Young-diagram inequalities for an SU(5) strip with two sites, one triangle and one square per cell

For each n ∈ ℤ, the sites aₙ and bₙ have five states (colours), P swaps two sites, and

H = Σₙ [P(aₙ, bₙ) + P(aₙ, aₙ₊₁) + P(aₙ, bₙ₊₁) + P(bₙ, aₙ₊₂)].

Bound the ground-state energy per cell, e, in exact rationals.

Bounds are rounded outwards (lower ones down, upper ones up). The gap and percentages come from the printed bounds.

Averaged over n, let x = ⟨P(aₙ, bₙ)⟩, y = ⟨P(aₙ, aₙ₊₁)⟩, z = ⟨P(aₙ, bₙ₊₁)⟩ and u = ⟨P(bₙ, aₙ₊₂)⟩, so that e = x + y + z + u. A block here is two groups of sites, with one coupling inside each and one between them. The sum P(A) of all swaps in a group equals Σ(column − row) over the boxes of its Young diagram, which has at most five rows and is written by row lengths. The swaps across are P(A; B) = P(A ∪ B) − P(A) − P(B), and α⊗β → γ gives the diagrams of A, B and A ∪ B. A block's lowest level is a linear inequality on the means, and a linear program combines these.

Single bonds give x ≥ −1, y ≥ −1, z ≥ −1 and u ≥ −1, so e ≥ −1 − 1 − 1 − 1 = −4. Such blocks of three, four or five gain nothing in x, y, z and u alone.

Blocks of up to six sites:
- 2P(a₁, a₂; b₂) − P(a₁, a₂) is least for [11]⊗[1] → [111], at 2(−3 + 1) − (−1) = −3, tied with [2]⊗[1] → [21], so 2x − y + 2z ≥ −3.
- P(b₁, a₂, b₃, a₄, b₄; a₃) is least for [2111]⊗[1] → [21111], at −9 + 5 = −4, so x + 2y + z + u ≥ −4 (the last optimum had −5).
Then e = (1/5)(2x − y + 2z) + (3/5)(x + 2y + z + u) + (2/5)u ≥ −3/5 − 12/5 − 2/5 = −17/5 = −3.4. An optimal point is x = −4/5, y = −3/5, z = −1, u = −1.

Bring in the uncoupled p = ⟨P(bₙ, bₙ₊₁)⟩ and q = ⟨P(aₙ, aₙ₊₃)⟩, which must cancel in the end:
- P(a₁, b₂, a₃; b₁, a₂, a₄) is least for [111]⊗[21] → [21111], at −9 + 3 − 0 = −6, tied with [21]⊗[111] → [21111], so 2x + 3y + 2u + p + q ≥ −6.
- 2P(b₁, b₂; a₁) − P(b₁, b₂) is least for [11]⊗[1] → [111], at 2(−3 + 1) − (−1) = −3, tied with [2]⊗[1] → [21], so 2x + 2z − p ≥ −3.
- 2P(a₁, a₄; b₂) − P(a₁, a₄) is least for [11]⊗[1] → [111], at 2(−3 + 1) − (−1) = −3, tied with [2]⊗[1] → [21], so 2z + 2u − q ≥ −3.
Then e = (1/5)(x + 2y + z + u) + (1/5)(2x + 3y + 2u + p + q) + (1/5)(2x + 2z − p) + (1/5)(2z + 2u − q) ≥ −4/5 − 6/5 − 3/5 − 3/5 = −16/5 = −3.2. An optimal point is x = −7/15, y = −4/5, z = −14/15, u = −1, p = 1/5, q = −13/15.

All two-group blocks of up to six among seven consecutive sites (ordered a₁, b₁, a₂, …), with 12 unknowns, give e ≥ −3.1935 from 12 inequalities, a separate certificate that is not printed. The uncoupled p and q were picked with hindsight, by trying subsets of the means in this program's certificate.

From above, take products of antisymmetrized blocks. A swap is −1 inside one, and between blocks its mean is the chance of equal colours. Periods of 1, 2, 3, 4 and 5 cells were searched.
- Single sites, repeated every two cells: give colour 1 to a₁, colour 2 to b₁, b₂ and colour 3 to a₂. Then x = 0, y = 0, z = 0 and u = 0, so e ≤ 0.
- Pairs, repeated every two cells: antisymmetrize a₁b₂ in colours {1, 2} and a₂b₃ in colours {3, 4}. Then x = 0, y = 0, z = −1 and u = 0, so e ≤ −1.
- Up to five sites, repeated every five cells: antisymmetrize a₁b₁a₂b₂a₃ in a singlet and b₃a₄b₄a₅b₅ in a singlet. Then x = (−4×1 + 1/5)/5 = −19/25, y = (−3×1 + 2×1/5)/5 = −13/25, z = (−2×1 + 3×1/5)/5 = −7/25 and u = (−2×1 + 3×1/5)/5 = −7/25, so e ≤ −46/25 = −1.84.

Numerically, weighted clusters of 7 sites certify e ≥ −2.862 (0.2 s), and a matrix-product state of bond dimension 32 certifies e ≤ −2.077 (42 s). The gap between the rational bounds −3.1935 (from all two-group blocks) and −46/25 is 1.35, about 47% of the best upper bound's depth below the infinite-temperature energy of 0.8.

The matrix-product state has x = −0.768, y = −0.490, z = −0.576, u = −0.243, p = −0.010 and q = 0.227 (uncertified).

With coupling J on the u bonds, e = x + y + z + Ju. Leaving out the uncoupled pairs, the inequalities above give:

J | optimal x, y, z, u | e ≥
0 to 3/5 | −1, −1, −1, 0 | −3
3/5 to 4 | −4/5, −3/5, −1, −1 | −12/5 − J